The second electron miniband of an InGaAs-based superlattice with four layers in 13.3 nm

At zero in-plane momentum, an electron's envelope u(z) has H = −(d/dz) p (d/dz) + V, with p = (38.1/m) meV nm² for a relative mass m. These model layers repeat without end:

layer | material | d (nm) | V (meV) | m
1 | In0.52Al0.48As | 2.5 | 520 | 0.075
2 | In0.53Ga0.47As | 6 | 0 | 0.043
3 | In0.52Al0.48As | 0.8 | 520 | 0.075
4 | In0.53Ga0.47As | 4 | 0 | 0.043

Enclose miniband 2 for all Bloch vectors, in meV.

All bounds are rounded outwards (lower ones down, upper ones up). Widths, gaps and percentages come from the printed bounds.

A free (Neumann) cut lets u jump, so it can only lower the levels. A hard (Dirichlet) one forces u = 0, and can only raise them. Neither leaves any dependence on the Bloch vector. Cutting all four interfaces leaves boxes with levels V + p(jπ/d)², from j = 0 if free and j = 1 if hard. Here p ≈ 508.0, 886.05, 508.0, 886.05 and pπ²/d² ≈ 802.2, 242.9, 7834, 546.6. Rounded outwards, the free levels start 0, 0, 242 and the hard ones 243, 547, 972.

Cutting through the middles of layers 1 and 3 leaves two wells.

between layers | lowest free levels ≥ | lowest hard levels ≤
1 and 3 | 66.4, 326.5 | 133.9, 549.1
3 and 1 | 104.0, 534.4 | 238.8, 997.6

Sorted, these put miniband 2 in [104.0, 238.8] and miniband 3 above 326.5, which proves a gap between them.

Each level is certified by a count. A layer's solution with end values u and w gives ⟨H − E⟩ = a(u² + w²) − 2buw, where q = √(|E − V|/p), a = pq cot qd and b = pq/sin qd (hyperbolic if E < V). Adding these forms gives an exact Schur complement, a cyclic matrix in which neighbouring interfaces couple by −b (the last by +b if u is antiperiodic). So the levels below E number Σ ⌊qd/π⌋, over layers with E > V, plus that matrix's negative pivots (Wittrick–Williams).

By Floquet theory the bottom of miniband 2 is the second antiperiodic level. At E = 162.7, with p and q unrounded in the later columns:

layer | E − V | q | qd | a | b
1 | −357.3 | 0.8387 | 2.097 | 439.10 | 106.30
2 | 162.7 | 0.4285 | 2.571 | −591.70 | 703.04
3 | −357.3 | 0.8387 | 0.671 | 727.54 | 589.75
4 | 162.7 | 0.4285 | 1.714 | −54.77 | 383.61

From the interface before layer 1, the diagonal is 384.33, −152.60, 135.84, 672.77 and the corner entry 383.61. These rounded entries have pivots 384, −182, 2852, 1.3, of the same signs as the exact ones, so the count is 0 + 1 = 1 and the bottom is above 162.7.

The top of miniband 2 is the second periodic level. At E = 187.9:

layer | E − V | q | qd | a | b
1 | −332.1 | 0.8085 | 2.021 | 425.41 | 110.77
2 | 187.9 | 0.4605 | 2.763 | −1025.87 | 1104.03
3 | −332.1 | 0.8085 | 0.647 | 721.18 | 592.79
4 | 187.9 | 0.4605 | 1.842 | −113.46 | 423.51

From the interface before layer 1, the diagonal is 311.95, −600.46, −304.69, 607.72 and the corner entry −423.51. These rounded entries have pivots 312, −640, 1600, −1.3, of the same signs as the exact ones, so the count is 0 + 2 = 2 and the top is below 187.9.

Bisecting on the same count gives the levels for each choice of cut:

cut at | bottom ≥ | top ≤ | excess over the last row's width | time
every interface | 0 | 547 | 2085% | –
every barrier | 104.0 | 238.8 | 439% | 0.2 s
middle of layer 1 only | 161.0 | 189.7 | 15% | 53 ms on average
middle of layer 2 only | 98 | 383 | 1039% | –
middle of layer 3 only | 113 | 219 | 323% | –
middle of layer 4 only | 155 | 378 | 791% | –
no cut | 162.79 | 187.82 | – | 48 ms

The free cut in layer 3 loses about 50 at the bottom. Adding γu² just after it and subtracting γu² just before it changes nothing in the uncut crystal, but makes the bound 150.98 at γ = 320, 162.79 at γ = 630 and 144.62 at γ = 1300 meV nm. These γ are chosen from the uncut crystal's edge state, as about half, once and twice its p(du/dz)/u ≈ 632 there.

With no cut, the bottom is also at most 162.80 and the top at least 187.81, so the width lies in [25.01, 25.03]. Miniband 1 ends in [86.81, 86.82], so the gap below lies in [75.97, 75.99]. Miniband 3 starts in [387.14, 387.15], so the gap above lies in [199.32, 199.34].